Making a bootstrap see the offset charge of a Cooper-pair box with Josephson energy −2 cos φ + 2 cos 4φ

An island has H = 4(n − g)² + V in units of e²/2C, with V = −2 cos φ + 2 cos 4φ and offset charge g = 0.3. The phase has period 2π, and n = −i d/dφ counts Cooper pairs, with no cut-off. Bound the ground energy E₀.

Bounds, including those on the charging energy, ε and the shift, are rounded outwards (lower ones down, upper ones up). Gaps and percentages come from the printed numbers.

The charging energy is 4n² − 2.4n + 0.36. With u = exp(iφ), n − g has the same commutators as n, so squares alone can't prove more than the ground energy at g = 0. But charges are integers, which makes P = n(n − 1) nonnegative.

Subtracting
  0.8n(n − 1)
leaves the charging energy 3.2n² − 1.6n + 0.36, which is at least 0.16 for all real n. Its offset can only raise the energy, so E₀ ≥ 0.16 + min ε, where ε is the local energy of any exp F under 3.2n² + V. Take
  F = 0.3 cos φ − 0.04 cos 4φ
  ∂F = −0.3 sin φ + 0.16 sin 4φ
  ε = −0.18496 − 1.04 cos φ + 0.144 cos 2φ + 0.1536 cos 3φ − 0.048 cos 4φ − 0.1536 cos 5φ + 0.04096 cos 8φ
A sum of squares proves ε ≥ −1.09, so E₀ ≥ −0.93. On the charge states −1, 0, 1, 2,
  H = [6.76, −1, 0, 0; −1, 0.36, −1, 0; 0, −1, 1.96, −1; 0, 0, −1, 11.56],
and the vector (0.14, 1, 0.47, 0.04) gives E₀ ≤ −0.252.

Level L imposes ⟨O†O⟩ ≥ 0 on products of up to L of V's exponentials, or up to L − 1 and one charge, and ⟨O†PO⟩ ≥ 0 on products of up to L − 1. The duals are checked exactly. The gap is the distance to the best upper bound, relative to the shift E₀(g) − E₀(0) ≈ 0.201.

L | free moments | lower bound without P | with P | gap | seconds
1 | 10 | −1.01 | −0.98 | 3.5 | 0.02
2 | 32 | −0.4879 | −0.2948 | 0.047 | 0.05
3 | 56 | −0.486603 | −0.285400 | 1.3×10⁻⁴ | 0.3
4 | 80 | −0.48660193 | −0.28537468 | 1.5×10⁻⁷ | 0.9

A trial state with |n| ≤ 30 gives E₀ ≤ −0.28537465. At g = 0, the last bound without P and a similar trial state put E₀(0) in [−0.48660193, −0.48660192], so the shift lies in [0.20122724, 0.20122728]. At level 2 the heaviest term with P is about 2.0 O†PO, with O ≈ 1 − 0.1u − 0.1u⁻¹, rounded to tenths and without any smaller terms.

kept at level 3 (selected cases) | lower bound | part of the full gain
no P | −0.4867 | 0%
only ⟨P⟩ ≥ 0 | −0.4159 | 35.2%
⟨O†PO⟩ with up to one exponential | −0.2922 | 96.6%
everything | −0.2854 | 100%

The last optimum without P has ⟨n⟩ = g and ⟨n(n − 1)⟩ = −0.11, which no integer charge allows.

As the offset varies:

g | E₀, from level 3 and a trial state
0.1 | [−0.460958, −0.460942]
0.2 | [−0.388522, −0.388501]
0.4 | [−0.186050, −0.186023]
0.5 | [−0.142727, −0.142701]